Weighted cluster bounds for the Hubbard model on the square lattice at n = 7/8

Spin-½ electrons move on an infinite two-dimensional lattice. The bond vectors, in the lattice basis, are (1,0), (0,1). Each site has four bonds.

  H = −Σ_bonds t T_ij + Σ_sites U d_i,

with T_ij = Σ_σ (c†_iσ c_jσ + h.c.), n_i = n_i↑ + n_i↓ and d_i = n_i↑ n_i↓. Here t = 1 and U = 2. There are n = 7/8 electrons per site, and e is the ground-state energy per site. How well do clusters of 2 to 8 sites, and stars, bound e from below?

Bounds are rounded outwards (lower ones down, upper ones up), and levels are rounded down unless marked “about”. Unless stated otherwise, gaps and percentages come from the printed numbers.

Single bonds. Sharing each site's terms equally among its bonds writes H as a sum of two-site operators h.
  2 per cell: h = −T_12 + 0.5(d_1 + d_2). Its covalent and even ionic singlets form [[0, −2], [−2, 0.5]]. With N = 0 to 4 electrons the lowest levels are 0, −1, 0.25 − 0.25√65 ≥ −1.7656, −0.5 and 1.
A bond holds N = 7/4 on average, and the cheapest mixture has N = 1 and 2, with weights 1/4 and 3/4, so e ≥ 2 × [1/4 × (−1) + 3/4 × (−1.7656)] = −3.1484.

Stars. Give each site its own terms, with μ = 0.5, and half of each of its bonds. Its neighbours then enter through a single orbital 2, with hopping ½√(Σt²).
  Σt² = 4 × 1², so h = −T_12 + 2 d_1 − 0.5 n_1, with lowest levels 0, −0.25 − 0.25√17 ≥ −1.2808, −2.0986, −1 and 1 for N = 0 to 4.
So e ≥ −2.0986 + 0.5 × 0.875 = −1.6611.

Upper bounds come from trial states. Uncorrelated sites, filled at random so as to minimize just the on-site terms, have energy 0. A Hartree–Fock state with no appreciable local spins and about equal densities on all sites gives e ≤ −1.2246. Separate strips holding 7/8 of the bonds, in matrix-product states of bond dimension 50, give e ≤ −1.0727. A gap is the distance from a lower bound to −1.2246, relative to the energy 1.2246 gained over the uncorrelated sites.

Anderson's clusters. Averaging a ground state over the lattice's symmetries keeps its energy and gives equivalent terms equal means. So if a cluster operator h has the same total coefficient, for each type of term, as one cell of H − μ Σ n_i, then e − 0.875μ = ⟨h⟩, which is at least the lowest level λ of h over all sectors of particle number and Sᶻ. Each bound has its own best μ, and a cluster's means refer to a mixture of the lowest states of h with the right density. The table gives the lower bound on e when each total is shared equally, and when the shares are optimized. Sites are named by position, so 10 is the site at (1,0).
row | sites | shape | bonds | largest sector | equal weights | optimized | gap | seconds
(a) | 00 01 10 | path | 2 | 9 | −2.5002 | −2.4646 | 101% | <0.1
(b) | 00 01 10 11 | 4-ring | 4 | 36 | −1.7260 | −1.7260 | 41% | <0.1
(c) | 00 01 02 11 | star | 3 | 36 | −2.0406 | −1.9596 | 60% | <0.1
(d) | 00 01 02 10 11 | 4-ring, one dangling site | 5 | 100 | −1.8906 | −1.7117 | 40% | 0.1
(e) | 01 10 11 12 21 | star | 4 | 100 | −1.7814 | −1.6602 | 36% | <0.1
(f) | 00 01 02 10 11 12 | two 4-rings | 7 | 400 | −1.7607 | −1.6753 | 37% | 0.2
(g) | 01 02 10 11 12 21 | 4-ring, two dangling sites | 6 | 400 | −1.7913 | −1.6572 | 35% | 0.3
(h) | 00 01 02 10 11 12 21 | two 4-rings, one dangling site | 8 | 1225 | −1.8117 | −1.6467 | 34% | 0.9
(i) | 00 01 02 10 11 12 20 21 | three 4-rings | 10 | 4900 | −1.6721 | −1.5594 | 27% | 7
(j) | 01 02 10 11 12 13 21 22 | two 4-rings, two dangling sites | 9 | 4900 | −1.8022 | −1.6162 | 32% | 4
With equal weights (d), (e), (f), (g), (h) and (j) each lose to some smaller cluster. Optimized, (e) with 5 sites beats every equal-weight row. At equal size, optimized (e) beats (d) and (g) beats (f) despite having fewer bonds.

Number the sites as listed, from 1. Row (a) has bonds 12 13. Its optimized weights, at μ = 0.44, round to
  h = −2(T_12 + T_13)/2 + 1.78 d_1 + 0.22(d_2 + d_3)/2 − 0.38 n_1 − 0.06(n_2 + n_3)/2.
With 0, 1, 2, … electrons the lowest levels are about 0.00, −1.63, −2.850, −2.849, −2.79, −1.18, 1.12. The proved minimum gives e ≥ −2.8501 + 0.44 × 0.875 = −2.4651. A separate certificate, not shown, has less rounded coefficients, and its own minimum over all particle numbers gives −2.4646.

Row (e) has bonds 13 23 34 35. Its optimized weights, at μ = 0.58, round to
  h = −2(T_13 + T_23 + T_34 + T_35)/4 + 2 d_3 − 0.58 n_3.
The levels are about 0.00, −1.33, −2.168, −2.168, −2.168, −2.168, −2.168, −2.168, −2.168, −1.10, 0.84. The proved minimum gives e ≥ −2.1677 + 0.58 × 0.875 = −1.6602.

Row (g) has bonds 12 14 25 34 45 46. Its optimized weights, at μ = 0.52, round to
  h = −0.18(T_12 + T_25)/2 − (T_14 + T_45)/2 − 0.82(T_34 + T_46)/2 + 0.21(d_1 + d_5)/2 + 0.12 d_2 + 0.12(d_3 + d_6)/2 + 1.55 d_4 − 0.06(n_1 + n_5)/2 − 0.02 n_2 − 0.03(n_3 + n_6)/2 − 0.41 n_4.
The levels are about 0.00, −1.16, −1.95, −2.04, −2.112, −2.113, −2.112, −2.079, −2.03, −1.91, −1.75, −0.70, 0.96. The proved minimum gives e ≥ −2.1135 + 0.52 × 0.875 = −1.6585. A separate certificate with less rounded coefficients gives −1.6572.

Row (j) has bonds 12 14 25 34 45 47 56 58 78. In its certificate, at μ = 0.29, h is the sum over rows of the coefficient times the average of the operators.
operators | equal share | mean at equal shares (uncertified) | optimized coefficient, rounded
T_ij, total −2:
  T_12, T_78 | 2/9 | 1.37 | −0.18
  T_14, T_25, T_47, T_58 | 4/9 | 0.91 | −1.01
  T_34, T_56 | 2/9 | 1.36 | −0.32
  T_45 | 1/9 | 0.32 | −0.49
d_i, total 2:
  d_1, d_2, d_7, d_8 | 1/2 | 0.16 | 0.56
  d_3, d_6 | 1/4 | 0.09 | 0
  d_4, d_5 | 1/4 | 0.19 | 1.44
n_i, total −0.29:
  n_1, n_2, n_7, n_8 | 1/2 | 0.89 | 0
  n_3, n_6 | 1/4 | 0.80 | 0.01
  n_4, n_5 | 1/4 | 0.93 | −0.3
The levels are about 0.00, −0.84, −1.51, −1.65, −1.76, −1.832, −1.868, −1.870, −1.871, −1.824, −1.77, −1.60, −1.39, −1.11, −0.79, 0.21, 1.42. The proved minimum gives e ≥ −1.8707 + 0.29 × 0.875 ≥ −1.6170. A separate certificate with less rounded coefficients gives −1.6162. Equal weights let ⟨T_12⟩ exceed ⟨T_45⟩ by 1.05, and the optimum brings both to about 0.96.

Reweighting (j) gains 0.1860, or 32% of its gap at equal weights. By the unrounded bounds of separate runs, reweighting only T_ij gives 77% of that gain, only d_i gives 6% and only n_i gives 2%. Reweighting all but T_ij gives 8%, all but d_i gives 80% and all but n_i gives 96%.

The gap 0.3916 of (j) splits among the terms of H by the difference of their uncertified means:
term | coefficient per site | mean in the bound | in the best trial state | part of the gap
T_ij | −2 | 0.9571 | 0.8037 | 0.307
d_i | 2 | 0.1490 | 0.1913 | 0.085

Result: −1.5594 ≤ e ≤ −1.2246, a gap of 27%. The lower bound comes from row (i), by a separate certificate that is not shown.